Proving the ground-state spin of a seven-site cluster with 12 bonds as a site energy varies

The seven sites have one orbital each, and the 12 bonds are 1–2–3–4–5, 1–3, 1–4, 1–5, 2–4, 2–5, 2–6, 2–7 and 3–5. The Hamiltonian is H = −t Σ hᵢⱼ + U Σ nᵢ↑nᵢ↓, where hᵢⱼ = Σσ (c†ᵢσ cⱼσ + h.c.) hops along a bond. Here t = 1 and U = 8, so energies are in units of t.

Let H(λ) be this Hamiltonian with the energy of sites 1, 3 and 4 lowered by λ. E(S) is the finite model's lowest energy with six electrons and total spin S. Which spin is lowest at each point of 1.5 ≤ λ ≤ 4?

Lower bounds are rounded down, intervals where the spin is proved are rounded inwards, and those that contain a crossing outwards. Percentages come from the printed intervals.

Values on a grid prove nothing in between, but each E is a minimum of functions linear in λ, and so is concave. It therefore lies above the chord through any two lower bounds, between their points, and below the straight line ⟨H(λ)⟩ of any one trial state, whose slope is that state's occupation of the shifted sites, with a minus sign. The lower bounds below come from verified Cholesky factorizations (the numbers of multiplets are 490 for S = 0 and 588 for S = 1; 0.7 s in all), and the lines from the lowest state at each point, rounded upwards.

λ | E(0) ≥ | line above E(0) | E(1) ≥ | line above E(1) | other spins ≥
1.5 | −8.6499 | −4.256 − 2.9292λ | −8.5416 | −4.1643 − 2.9181λ | −8.4565
2.5 | −11.6090 | −4.1405 − 2.9873λ | −11.5984 | −3.8626 − 3.0942λ | −11.5074
2.6 | −11.9080 | −4.1266 − 2.9928λ | −11.9081 | −3.845 − 3.1011λ | −11.8163
4 | −16.1534 | −3.8548 − 3.0746λ | −16.3220 | −3.4899 − 3.2079λ | −16.2191

The lines above E(0) from λ = 1.5 and 2.5 meet at λ ≈ 1.98795, at a height of −10.0791. The nearest rival chord, under E(1), is at −10.0332 there and clears both ends too, so S = 0 on that whole interval. The points were chosen one at a time, each near the middle of a long stretch that was still open. Using every interval's chords and the lines from its two ends, they decide this much:

point added | proved | share of the range left open
1.5 and 4 | S = 0 on (1.5, 2.09); S = 1 on (3.19, 4) | 44%
2.5 | S = 0 on (1.5, 2.56); S = 1 on (2.67, 4) | 4.4%
2.6 | S = 0 on (1.5, 2.5978); S = 1 on (2.6021, 4) | 0.17%

The singlet and the triplet cross somewhere in 2.5978 ≤ λ ≤ 2.6021. At λ = 2.6 their lines' slopes are −2.9928 and −3.1011, so raising λ favours the triplet.